An electron and a repulsive charge in a disc with a magnetic field: hypervirial bounds

In effective atomic units, H = ½(−i∇ + A)² + 1/r acts in the 2D continuum region r < 8, with ψ = 0 at r = 8. The vector potential A_φ = 0.05r describes a uniform field B = 0.1. States go as e^(imφ). Use moments of the density to locate E, the lowest level with m = −2, and its force on the wall at r = R = 8, meaning −∂E/∂R at fixed potential. Levels are counted within that sector.

Bounds, including intermediate ones, are rounded outwards (lower ones down, upper ones up), and the e at which the search starts is rounded down. Gaps come from the printed numbers.

Here ½(m/r + A_φ)² = 2/r² − 0.1 + 0.00125r². With r = 8x and e = 128E, u = √r × (radial function) obeys −u″ + Qu = eu, where Q = (15/4)/x² + 16/x − 64/5 + (256/25)x². Let ∫u² dx = 1 and w = u′(1)². For g(0) = 0, the commutator with g∂ + ∂g gives ⟨Dg⟩ = g(1)w, where Dg = ½g‴ + 2(e − Q)g′ − Q′g. So
  g = x: w = 2e − 16⟨1/x⟩ + 128/5 − (1024/25)⟨x²⟩
  g = x²: w = 4e⟨x⟩ − (15/2)⟨1/x⟩ − 48 + (256/5)⟨x⟩ − (1536/25)⟨x³⟩
  g = x³: w = 6e⟨x²⟩ − 12 − 80⟨x⟩ + (384/5)⟨x²⟩ − (2048/25)⟨x⁴⟩
  g = x⁴: w = 8e⟨x³⟩ − (21/2)⟨x⟩ − 112⟨x²⟩ + (512/5)⟨x³⟩ − (512/5)⟨x⁵⟩
  g = x⁵: w = 10e⟨x⁴⟩ − 144⟨x³⟩ + 128⟨x⁴⟩ − (3072/25)⟨x⁶⟩
  g = x⁶: w = 12e⟨x⁵⟩ + (45/2)⟨x³⟩ − 176⟨x⁴⟩ + (768/5)⟨x⁵⟩ − (3584/25)⟨x⁷⟩
  g = x⁷: w = 14e⟨x⁶⟩ + 60⟨x⁴⟩ − 208⟨x⁵⟩ + (896/5)⟨x⁶⟩ − (4096/25)⟨x⁸⟩
  g = x⁸: w = 16e⟨x⁷⟩ + (231/2)⟨x⁵⟩ − 240⟨x⁶⟩ + (1024/5)⟨x⁷⟩ − (4608/25)⟨x⁹⟩
If Dg > 0 inside and g(1) ≤ 0, the two sides have opposite signs, so no level has that e. Dg is linear in e, so checking two energies excludes all between. The windows below are placed knowing the levels, from local-energy bounds.

Since 1/r − 0.1 + 0.00125r² ≥ 0.103, and the lowest level without it is at least 0.206, E ≥ 0.3090. The search therefore starts at e = 39.

g = 13x − 28x² − 322x³ + 2120x⁴ − 5308x⁵ + 6503x⁶ − 3885x⁷ + 907x⁸ has g(1) = 0 and
  x·Dg = e(26x − 112x² − 1932x³ + 16960x⁴ − 53080x⁵ + 78036x⁶ − 54390x⁷ + 14512x⁸) + 2 + (27704/5)x + (10332/5)x² − (6567552/25)x³ + (56473891/50)x⁴ − (50766844/25)x⁵ + (16946113/10)x⁶ − (6540624/25)x⁷ − (18662912/25)x⁸ + (3182592/5)x⁹ − (4179456/25)x¹⁰.
At e = 39 that is 2 + (32774/5)x − (11508/5)x² − (8451252/25)x³ + (89545891/50)x⁴ − (102519844/25)x⁵ + (47380153/10)x⁶ − (59570874/25)x⁷ − (4513712/25)x⁸ + (3182592/5)x⁹ − (4179456/25)x¹⁰, which stays above 1.9 on 0 < x < 1, coming closest near x = 0.
At e = 42 that is 2 + (33164/5)x − (13188/5)x² − (8596152/25)x³ + (92089891/50)x⁴ − (106500844/25)x⁵ + (49721233/10)x⁶ − (63650124/25)x⁷ − (3425312/25)x⁸ + (3182592/5)x⁹ − (4179456/25)x¹⁰, which stays above 0.84 on 0 < x < 1, coming closest near x = 0.69.
This excludes 39 ≤ e ≤ 42.

g = 3x − 41x² + 257x³ − 876x⁴ + 1676x⁵ − 1785x⁶ + 986x⁷ − 220x⁸ has g(1) = 0 and
  x·Dg = e(6x − 164x² + 1542x³ − 7008x⁴ + 16760x⁵ − 21420x⁶ + 13804x⁷ − 3520x⁸) + 519/2 − (5196/5)x − (67306/5)x² + (2943168/25)x³ − (18434493/50)x⁴ + (14169864/25)x⁵ − (2074858/5)x⁶ + (588608/25)x⁷ + (1054208/5)x⁸ − (4038656/25)x⁹ + (202752/5)x¹⁰.
At e = 57 that is 519/2 − (3486/5)x − (114046/5)x² + (5140518/25)x³ − (38407293/50)x⁴ + (38052864/25)x⁵ − (8179558/5)x⁶ + (20259308/25)x⁷ + (51008/5)x⁸ − (4038656/25)x⁹ + (202752/5)x¹⁰, which stays above 0.26 on 0 < x < 1, coming closest near x = 0.57.
At e = 67 that is 519/2 − (3186/5)x − (122246/5)x² + (5526018/25)x³ − (41911293/50)x⁴ + (42242864/25)x⁵ − (9250558/5)x⁶ + (23710308/25)x⁷ − (124992/5)x⁸ − (4038656/25)x⁹ + (202752/5)x¹⁰, which stays above 0.71 on 0 < x < 1, coming closest near x = 0.83.
This excludes 57 ≤ e ≤ 67.

Local-energy bounds show that the lowest level is the only one between e = 42 and 57, with the next Δ ≈ 50.8 higher. For each degree of g, linear programs extend chains of excluded windows inwards from those two values until the steps become small, each aimed part of the way to the known level and checked exactly. On what is left, any g with g(1) = 1 puts w between the extremes of Dg.
degree | new windows | e ≥ | e ≤ | gap/Δ | w ≥ | w ≤ | seconds
4 | 0 | 42 | 57 | 0.30 | 60 | 95 | 0.06
6 | 0 | 42 | 57 | 0.30 | 65 | 95 | 0.08
8 | 7 | 42.7 | 46.3 | 0.071 | 67.1 | 73.8 | 0.2
10 | 14 | 44.37 | 44.91 | 0.011 | 70.2 | 71.3 | 0.4
12 | 13 | 44.519 | 44.581 | 0.0012 | 70.53 | 70.66 | 0.5
14 | 14 | 44.5585 | 44.5642 | 1.1e-4 | 70.612 | 70.624 | 0.7
16 | 14 | 44.56005 | 44.56053 | 9.4e-6 | 70.61533 | 70.61633 | 1
The best of these give 0.3481253 ≤ E ≤ 0.3481292, and the force w/(2R³) = w/1024 lies between 0.06896028 and 0.06896126.

The eigenfunction has e ≈ 44.56, ⟨1/x⟩ ≈ 1.612, ⟨x⟩ ≈ 0.6544 and ⟨x²⟩ ≈ 0.4471 (uncertified), so the first relation reads w ≈ 89.12 − 25.79 + 25.60 − 18.31 ≈ 70.6.